CN¹²⁺ at a bond length of 0.3: bounding the mean distance from the nucleus of charge 6 from both sides by a moment bootstrap

An electron moves around two fixed nuclei on the z axis: A, of charge 7, at z = −0.15, and B, of charge 6, at z = 0.15. Its distances are a from A and b from B. E is the ground-state energy. In atomic units, without the constant Coulomb energy between A and B,
  H = −∇²/2 + V, with V = −7/a − 6/b.
Take it as known from a trial state that E ≤ −47.4528. The trial state's other means are not bounds, however. The task is to bound the mean distance from the nucleus of charge 6 in the exact state, without a basis set.

Use the prolate spheroidal coordinates λ = 10(a + b)/3 and μ = 10(a − b)/3, and let p = λ² − μ², so that λ ≥ 1, −1 ≤ μ ≤ 1 and V = 20μ/(3p) − 260λ/(3p). The lowest state is unique and has no nodes, so it is a function of λ and μ. With Δ = ∇²,
  |∇λ|² = 400(λ² − 1)/(9p), |∇μ|² = 400(1 − μ²)/(9p), ∇λ·∇μ = 0, Δλ = 800λ/(9p), Δμ = −800μ/(9p).
The quantity to bound is the mean of O = 3λ/20 − 3μ/20. In the trial state, which comes from a large variational calculation, this mean is about 0.271 (computed).

Let ψ be the lowest state, ⟨X⟩ the mean of X with weight |ψ|², and g = ∇ ln ψ. For any function f, ⟨f(H − E)⟩ = 0, which after integrating by parts reads
  ⟨f|g|²/2 + f(V − E) − Δf/4⟩ = 0.
For any vector field Y, integrating by parts gives
  ⟨Y·g + div Y/2⟩ = 0,
where div(h∇v) = ∇h·∇v + hΔv. Here Y and ∇f must stay bounded near the charges, have no jumps, and grow at most like a power, so that no boundary term is left. The bootstrap keeps a few of these identities, forgets that they come from a wave function, and allows any probability distribution of the configuration and of g that satisfies them. The bound is the most extreme mean of any allowed distribution. An identity that this distribution already satisfies can't improve it alone. One that it violates may not either, if other distributions tie with it. To prove a bound, add the identities with multipliers, so that f and Y become sums. Completing the square in g gives
  ⟨f(V − E) − Δf/4 + div Y/2 − |Y|²/(2f)⟩ ≤ 0, provided that f ≥ 0.
As f ≥ 0, this stays true with E raised to −47.4528. Call the function in these brackets U. Then if O + U ≥ C everywhere, ⟨O⟩ ≥ C, and if O − U ≤ C everywhere, ⟨O⟩ ≤ C. “Proved” means that this was verified rigorously for all configurations by Bernstein subdivision. Proved bounds are rounded outwards. Limits are for ε → 0⁺, and a vanishing probability can still add to a mean that is large there. The distributions are rounded, so they meet even the kept identities only to within about 3% of their terms.

Each round scans a list of 26 simple identities for single additions, taking each f with its matching Y. It also looks for groups, by adding all the identities up to some degree and, if they gain, dropping the least useful in turn. It sets aside additions that gain too little, are numerically doubtful, or would bring more than 6 new identities or 14 in all. Of the rest it keeps the one with the largest estimate of ln(old gap/new gap)/(n + 1), even if another has a better bound. Here n is the number of identities added, and the gap is to the trial state's mean of O. Any other additions shown are picked afterwards, and only if their bounds are worse and don't nearly tie. The tests on the distributions also come afterwards, and play no part in the choice.

First the lower bound. Start with (1) and (2):
  (1) f = 1: ⟨|g|²⟩/2 + 20⟨μ/p⟩/3 − 260⟨λ/p⟩/3 − E = 0.
  (2) Y = ∇λ: ⟨∇λ·g⟩ + 400⟨λ/p⟩/9 = 0.
With f = 0.0002 and Y = 0.0006∇λ, ⟨O⟩ ≥ 0.02 is proved.

Round 1. Some of the candidate identities:
  (3) Y = μ∇μ: ⟨μ∇μ·g⟩ + 200⟨1/p⟩/9 − 200⟨μ²/p⟩/3 = 0.
  (4) f = λ: ⟨λ|g|²⟩/2 − 200⟨λ/p⟩/9 − 260⟨λ²/p⟩/3 + 20⟨λμ/p⟩/3 − E⟨λ⟩ = 0.
  (5) Y = λ∇λ: ⟨λ∇λ·g⟩ + 200⟨λ²/p⟩/3 − 200⟨1/p⟩/9 = 0.
  (6) Y = ∇μ: ⟨∇μ·g⟩ − 400⟨μ/p⟩/9 = 0.
  (7) Y = μ∇λ: ⟨μ∇λ·g⟩ + 400⟨λμ/p⟩/9 = 0.
Adding identities to those kept so far would give (computed):
  (3): ⟨O⟩ ≥ 0.152
  (4) and (5): ⟨O⟩ ≥ 0.042
  (6): ⟨O⟩ ≥ 0.046
  (7): no gain (meaning under about 1% of what is left to gain)
Keep (3). With f = 0.0257 and Y = 0.035∇λ − 0.02μ∇μ, ⟨O⟩ ≥ 0.15 is proved.
The allowed distribution with the smallest ⟨O⟩ is about this one (computed), which no wave function has:
  probability 0.88 at λ = 1.54, μ = 0.64 (0.14 from B), with g = −1.36∇λ + 0.498∇μ
  probability 0.12 at λ = 1.11, μ = −0.76 (0.053 from A), with g = −1.36∇λ − 0.591∇μ

Round 2. Some of the candidate identities, tested on this distribution with E = −47.4528:
  (8) f = μ: ⟨μ|g|²⟩/2 + 200⟨μ/p⟩/9 − 260⟨λμ/p⟩/3 + 20⟨μ²/p⟩/3 − E⟨μ⟩ = 0.
    Here the left side is 15.3 + 3.3 − 24.9 + 1.9 + 22.4 ≈ 18.0.
  (7) as above.
    Here the left side is −21.8 + 12.8 ≈ −9.0.
  (6) as above.
    Here the left side is 3.83 − 6.56 ≈ −2.73.
  (4) as above.
    Here the left side is 44 − 20 − 112 + 2 + 71 ≈ −15.
  (5) as above.
    Here the left side is −60.1 + 86.0 − 14.0 ≈ 11.9.
Adding identities to those kept so far would give (computed):
  (7) and (8): ⟨O⟩ ≥ 0.192
  (6): ⟨O⟩ ≥ 0.154
  (7): ⟨O⟩ ≥ 0.165
  (4), (5) and (8): ⟨O⟩ ≥ 0.211
Keep (4), (5) and (8). Leaving one of them out would give, for example (computed):
  (4) and (5) alone: ⟨O⟩ ≥ 0.169
  (4) and (8) alone: ⟨O⟩ ≥ 0.181
With f = 0.0208 + 0.0048λ + 0.002μ and Y = (0.028 + 0.009λ)∇λ − 0.02μ∇μ, ⟨O⟩ ≥ 0.21 is proved.
The allowed distribution with the smallest ⟨O⟩ is about this one (computed), which no wave function has:
  probability 0.66 at λ = 1.36, μ = 0.62 (0.11 from B), with g = −1.41∇λ + 0.434∇μ
  probability 0.31 at λ = 1.42, μ = −0.74 (0.10 from A), with g = −1.56∇λ − 0.566∇μ
  probability 0.03 at λ = 2.1, μ = −1 (on the axis, 0.17 from A), with g = −1.62∇λ − 0.693∇μ
  probability 0.16ε at λ = 1/ε + 1, μ = 0 (far away, in the midplane), with g = −1.88∇λ

Round 3. Some of the candidate identities, tested on this distribution with E = −47.4528:
  (6) as above.
    Here the left side is 2.95 − 5.08 ≈ −2.13.
  (9) f = λ²: ⟨λ²|g|²⟩/2 + 200⟨1/p⟩/9 − 200⟨λ²/p⟩/3 − 260⟨λ³/p⟩/3 + 20⟨λ²μ/p⟩/3 − E⟨λ²⟩ = 0.
    Here the left side tends to +∞.
  (10) Y = λ²∇λ: ⟨λ²∇λ·g⟩ + 800⟨λ³/p⟩/9 − 400⟨λ/p⟩/9 = 0.
    Here the left side tends to −∞.
  (7) as above.
    Here the left side is −1.70 + 6.20 ≈ 4.50.
Adding identities to those kept so far would give (computed):
  (6): ⟨O⟩ ≥ 0.212
  (9) and (10): ⟨O⟩ ≥ 0.229
  (7): ⟨O⟩ ≥ 0.218
Keep (9) and (10). Leaving one of them out would give, for example (computed):
  (9) alone: ⟨O⟩ ≥ 0.228
With f = 0.0344 − 0.005λ + 0.0025μ + 0.0003λ² and Y = (0.039 − 0.001λ − 0.0003λ²)∇λ − 0.02μ∇μ, ⟨O⟩ ≥ 0.227 is proved.
The allowed distribution with the smallest ⟨O⟩ is about this one (computed), which no wave function has:
  probability 0.62 at λ = 1.45, μ = 0.63 (0.12 from B), with g = −1.26∇λ + 0.429∇μ
  probability 0.22 at λ = 2.51, μ = −0.79 (0.26 from A), with g = −1.59∇λ − 0.726∇μ
  probability 0.16 at λ = 1.08, μ = −0.71 (0.056 from A), with g = −1.36∇λ − 0.515∇μ

Round 4. Some of the candidate identities, tested on this distribution with E = −47.4528:
  (6) as above.
    Here the left side is 0.97 − 1.19 ≈ −0.22.
  (11) Y = μ²∇λ: ⟨μ²∇λ·g⟩ + 400⟨λμ²/p⟩/9 = 0.
    Here the left side is −19.2 + 17.8 ≈ −1.4.
  (12) Y = λ∇μ: ⟨λ∇μ·g⟩ − 400⟨λμ/p⟩/9 = 0.
    Here the left side is 1.92 − 3.11 ≈ −1.19.
  (13) Y = λμ∇λ: ⟨λμ∇λ·g⟩ + 200⟨λ²μ/p⟩/3 − 200⟨μ/p⟩/9 = 0.
    Here the left side is 10.1 + 5.9 − 0.6 ≈ 15.4.
  (7) as above.
    Here the left side is −0.95 + 3.11 ≈ 2.16.
Adding identities to those kept so far would give (computed):
  (6): no gain
  (11): ⟨O⟩ ≥ 0.230
  (12): no gain
  (13): ⟨O⟩ ≥ 0.241
  (7): ⟨O⟩ ≥ 0.232
Keep (13). With f = 0.03087 − 0.0064λ + 0.0035μ + 0.0005λ² and Y = (0.033 − 0.002λ − 0.0002λ² + 0.001λμ)∇λ − 0.0165μ∇μ, ⟨O⟩ ≥ 0.239 is proved.

Now the upper bound. Start with (1) and (2).
No bound is found with these alone, so the search first adds (3) and (4).
With f = 0.001 + 0.0032λ and Y = 0.007∇λ − 0.008μ∇μ, ⟨O⟩ ≤ 0.42 is proved.
The allowed distribution with the largest ⟨O⟩ is about this one (computed), which no wave function has:
  probability 0.8 at λ = 1.47, μ = −0.72 (0.11 from A), with g = −1.23∇λ − 1.01∇μ
  probability 0.2 at λ = 2.73, μ = −1 (on the axis, 0.26 from A), with g = −0.719∇λ − 0.822∇μ
  probability 0.27ε at λ = 1/ε + 1, μ = 0 (far away, in the midplane), with g = 0

Round 1. Some of the candidate identities, tested on this distribution with E = −47.4528:
  (7) as above.
    Here the left side is 28.6 − 26.7 ≈ 1.9.
  (8) as above.
    Here the left side is −19.8 − 8.5 + 52.0 + 1.9 − 36.8 ≈ −11.2.
  (5) as above.
    Here the left side is −62.9 + 85.6 − 11.5 ≈ 11.2.
  (12) as above.
    Here the left side is −15.5 + 26.7 ≈ 11.2.
  (6) as above.
    Here the left side is −10.5 + 17.0 ≈ 6.5.
Adding identities to those kept so far would give (computed):
  (7): no gain
  (7) and (8): ⟨O⟩ ≤ 0.375
  (6): ⟨O⟩ ≤ 0.395
  (5), (7), (8) and (12): ⟨O⟩ ≤ 0.292
Keep (5), (7), (8) and (12). Leaving one of them out would give, for example (computed):
  (5), (7) and (8) alone: ⟨O⟩ ≤ 0.349
  (7), (8) and (12) alone: ⟨O⟩ ≤ 0.322
With f = 0.00294 + 0.006λ − 0.0073μ and Y = (0.0077 + 0.006λ − 0.007μ)∇λ + (0.004λ − 0.0098μ)∇μ, ⟨O⟩ ≤ 0.293 is proved.

Round 2. Some of the candidate identities:
  (14) f = μ²: ⟨μ²|g|²⟩/2 − 200⟨1/p⟩/9 + 200⟨μ²/p⟩/3 − 260⟨λμ²/p⟩/3 + 20⟨μ³/p⟩/3 − E⟨μ²⟩ = 0.
Adding identities to those kept so far would give (computed):
  (6): ⟨O⟩ ≤ 0.2905
  (11) and (14): ⟨O⟩ ≤ 0.2857
Keep (11) and (14). Leaving one of them out would give, for example (computed):
  (14) alone: ⟨O⟩ ≤ 0.2865
  (11) alone: ⟨O⟩ ≤ 0.2907
With f = 0.0049 + 0.00861λ − 0.0071μ + 0.0016μ² and Y = (0.0113 + 0.01λ − 0.007μ + 0.0008μ²)∇λ + (0.005λ − 0.0125μ)∇μ, ⟨O⟩ ≤ 0.2863 is proved.
One more round was tried, but did not end in a better proved bound.

Together, 0.239 ≤ ⟨O⟩ ≤ 0.2863.